Spin conditions in density-matrix bounds: AlB at 3.4 Å, (6e, 8o)

The bond is stretched from 2.02 to 3.4 Å. H is the Coulomb Hamiltonian of 6 electrons in the 8 natural orbitals of a CASSCF/cc-pVDZ solution, averaged equally over ³B₂ and ¹A₁, with 6 inner orbitals (4 a₁, 1 b₁, 1 b₂) kept full. This finite model is defined by its integrals in double precision, and its lower bounds say nothing about the continuum.

Orbitals (C2v labels; main atomic weights):
1 (a₁): σ; Al 3s 82%, B 2s 16%
2 (a₁): σ*; B 2s 80%, Al 3s 16%
3 (a₁): σ; B 2p 51%, Al 3p 45%
4 (b₂): π; B 2p 66%, Al 3p 33%
5 (a₁): σ*; Al 3p 50%, B 2p 47%
6 (b₂): π*; Al 3p 66%, B 2p 34%
7 (b₁): B 2pπ
8 (b₁): Al 3pπ

The determinant Φ with occupations |22110000⟩ and unpaired spins up lies at −266.3793 hartree. E is H's lowest triplet eigenvalue, in millihartree (mEh) from there, and −E will be called the correlation energy. How much does each way of imposing the spin tighten the lower bound, and can the bounds order the triplet and the singlet of this H?

Energy bounds are rounded outwards (lower ones down, upper ones up). The gaps and percentages that follow come from the printed numbers.

⟨H⟩ is linear in the one- and two-electron density matrices (the moments), so its minimum under conditions that every state obeys is a lower bound, here certified in interval arithmetic. The minimizing moments are called the optimum. With annihilators a, occupations n = a†a and their total N, ⟨B†B⟩ ≥ 0 for any linear combination B of monomials aa (D), a†a† (Q) or a†a (G). For aaa (T1) or a†aa (T2), the three-electron terms cancel in ⟨B†B + BB†⟩ ≥ 0. T2′ is ⟨B†B + CC†⟩ ≥ 0, where C is of type a†aa and B adds single annihilators to it.

Full CI (384 ³B₂ functions) gives a state Ψ with the leading weights |22110000⟩ 0.795, |22001100⟩ 0.101, |20110020⟩ 0.015, |02110002⟩ 0.010, |11110002⟩ 0.0061, |21200100⟩ 0.0052 and occupations 1.923, 1.889, 0.896, 0.890, 0.145, 0.152, 0.055, 0.049. Ψ proves E ≤ −87.136 and is numerically exact, so a lower bound's gap to that is its own slack. The lowest singlet (¹A₁, led by |22200000⟩ 0.789, |22002000⟩ 0.095) is at most −88.869, the lowest quintet (⁵A₂, led by |21110010⟩ 0.780, |21001110⟩ 0.062) is at most 34.3 and the lowest septet (⁷B₁, led by |11110110⟩ 0.792, |11011110⟩ 0.172) is at most 173.2.

With only ⟨X(N − 6)⟩ = 0, for X = 1 or a†a, every spin is admitted, so the singlet caps the bound at −88.869. ⟨X(S_z − 1)⟩ = 0 admits every S ≥ 1. ⟨S²⟩ = 2 on spin-averaged moments admits mixtures, such as 2/3 singlet and 1/3 quintet (2/3×0 + 1/3×6 = 2). Those trial states give 2/3×(−88.869) + 1/3×34.3 ≈ −47.8, which is above E, so this mixture does no harm. One can also fix ⟨S²⟩ together with any S_z of the triplet. In the top component, S_z = 1, which is Ψ's and has 4 ↑ and 2 ↓ electrons, ⟨S₋S₊⟩ = 2 − 1×2 = 0, so ⟨XS₊⟩ = 0 as well.

Lower bounds on E, with gaps over the correlation energy (– was not run):
imposed | moments | DQG | DQG+T1 | DQG+T1+T2′ | seconds | ⟨S²⟩ at DQG
no spin | 352 | −122.0 (40%) | −113.9 (31%) | −93.12 (6.9%) | 0.2/0.4/2.1 | 1.62
S², averaged | 352 | −121.6 (40%) | −113.1 (30%) | −92.55 (6.2%) | 0.1/0.3/1.8 | 2.00
S_z = 1 alone | 876 | −101.30 (16%) | −95.18 (9.2%) | – | 1.0/1.3 | 2.18
S², S_z = 0 | 876 | −120.7 (39%) | −111.9 (28%) | – | 0.7/1.3 | 2.00
S², S_z = 1, S₊ | 876 | −100.35 (15%) | −94.55 (8.5%) | −87.688 (0.63%) | 0.7/1.2/14 | 2.00

The top component closes 62% of the averaged DQG gap.

With S_z = 1 alone, the DQG optimum breaks ⟨XS₊⟩ = 0 for X = a†₃↓a₃↑.
term of XS₊ | Ψ | that optimum
a†₁↑a†₃↓a₃↑a₁↓ | −0.001 | 0.005
a†₂↑a†₃↓a₃↑a₂↓ | −0.002 | 0.001
n₃↓ − n₃↑n₃↓ | 0.005 | 0.028
a†₃↓a†₄↑a₄↓a₃↑ | −0.001 | 0.004
a†₃↓a†₅↑a₅↓a₃↑ | 0.000 | 0.000
a†₃↓a†₆↑a₆↓a₃↑ | −0.001 | 0.006
a†₃↓a†₇↑a₇↓a₃↑ | 0.000 | 0.008
a†₃↓a†₈↑a₈↓a₃↑ | 0.000 | 0.001
sum | 0.000 | 0.053

Even in the top component, the DQG optimum violates T1, for example on orbitals 1, 3 [σ], 4 [π], 5 [σ*] and 6 [π*]. Take B₁ = a₄↑a₃↑a₁↓ and B₂ = a₆↑a₅↑a₁↓ (braces are anticommutators).
rounded mean of | Ψ | DQG
{B₁†, B₁} = n₁↓n₃↑n₄↑ + (1−n₁↓)(1−n₃↑)(1−n₄↑) = 1 − n₁↓ − n₃↑ − n₄↑ + n₁↓n₃↑ + n₁↓n₄↑ + n₃↑n₄↑ | 0.837 | 0.798
{B₂†, B₂} = n₁↓n₅↑n₆↑ + (1−n₁↓)(1−n₅↑)(1−n₆↑) | 0.130 | 0.065
{B₁†, B₂} = [n₁↓ + (1−n₁↓)]a†₃↑a†₄↑a₆↑a₅↑ = a†₃↑a†₄↑a₆↑a₅↑ | −0.298 | −0.255
In the last column the cross term's size exceeds the Cauchy–Schwarz limit √(0.798×0.065) = 0.228. For B = B₁ + 3B₂, ⟨B†B + BB†⟩ = 0.798 + 9×0.065 − 6×0.255 = −0.147, against 0.219 in Ψ. Alone, this 2×2 block gives E ≥ −100.30, closing 0.4% of the gap.

There too, the DQG optimum violates T2, for example on orbitals 1 [σ], 4 [π], 6 [π*] and 8 [Al 3pπ]. Take B₁ = a†₆↑a₈↑a₁↓ and B₂ = a†₄↑a₈↑a₁↓.
rounded mean of | Ψ | DQG
{B₁†, B₁} = n₁↓(1−n₆↑)n₈↑ + (1−n₁↓)n₆↑(1−n₈↑) = n₆↑ − n₁↓n₆↑ + n₁↓n₈↑ − n₆↑n₈↑ | 0.019 | 0.047
{B₂†, B₂} = n₁↓(1−n₄↑)n₈↑ + (1−n₁↓)n₄↑(1−n₈↑) | 0.020 | −0.004
{B₁†, B₂} = −[n₁↓n₈↑ − (1−n₁↓)(1−n₈↑)]a†₄↑a₆↑ = (1 − n₁↓ − n₈↑)a†₄↑a₆↑ | 0.002 | 0.026
The last column's −0.004 for B₂ is already impossible, and the cross term makes it worse. For B = B₁ − 2B₂, ⟨B†B + BB†⟩ = 0.047 − 4×0.004 − 4×0.026 = −0.073, against 0.091 in Ψ. Alone, this 2×2 block gives E ≥ −100.30, closing 0.4% of the gap.

With averaged moments, the DQG optimum violates T1, for example on orbitals 1 [σ], 2 [σ*], 4 [π], 6 [π*] and 7 [B 2pπ]. Take B₁ = a₇↑a₄↓a₁↑, B₂ = a₇↑a₆↓a₂↑ and B₃ = a₇↑a₄↓a₂↑.
rounded mean of | averaged Ψ | DQG
{B₁†, B₁} = n₁↑n₄↓n₇↑ + (1−n₁↑)(1−n₄↓)(1−n₇↑) = 1 − n₁↑ − n₄↓ − n₇↑ + n₁↑n₄↓ + n₁↑n₇↑ + n₄↓n₇↑ | 0.026 | 0.044
{B₂†, B₂} = n₂↑n₆↓n₇↑ + (1−n₂↑)(1−n₆↓)(1−n₇↑) | 0.022 | 0.029
{B₃†, B₃} = n₂↑n₄↓n₇↑ + (1−n₂↑)(1−n₄↓)(1−n₇↑) | 0.018 | 0.019
{B₁†, B₂} = [n₇↑ + (1−n₇↑)]a†₁↑a†₄↓a₆↓a₂↑ = a†₁↑a†₄↓a₆↓a₂↑ | −0.003 | −0.020
{B₁†, B₃} = [n₄↓n₇↑ − (1−n₄↓)(1−n₇↑)]a†₁↑a₂↑ = −(1 − n₄↓ − n₇↑)a†₁↑a₂↑ | 0.009 | 0.019
{B₂†, B₃} = [n₂↑n₇↑ − (1−n₂↑)(1−n₇↑)]a†₆↓a₄↓ = −(1 − n₂↑ − n₇↑)a†₆↓a₄↓ | 0.004 | 0.019
For B = B₁ + B₂ − B₃, the last column gives ⟨B†B + BB†⟩ = 0.044 + 0.029 + 0.019 − 2×0.020 − 2×0.019 − 2×0.019 = −0.024, against 0.034 in the averaged Ψ.

The singlet is bounded with averaged moments and ⟨S²⟩ = 0. With the top component's bounds and the two trial energies, that encloses its height above the triplet.
conditions | singlet ≥ | at least | at most
DQG | −113.3 | −113.3 − (−87.136) = −26.164 | −88.869 − (−100.35) = 11.481
DQG+T1 | −105.57 | −105.57 − (−87.136) = −18.434 | −88.869 − (−94.55) = 5.681
DQG+T1+T2′ | −90.384 | −90.384 − (−87.136) = −3.248 | −88.869 − (−87.688) = −1.181
DQG+T1+T2′ proves that the singlet is the lower of the two in these orbitals.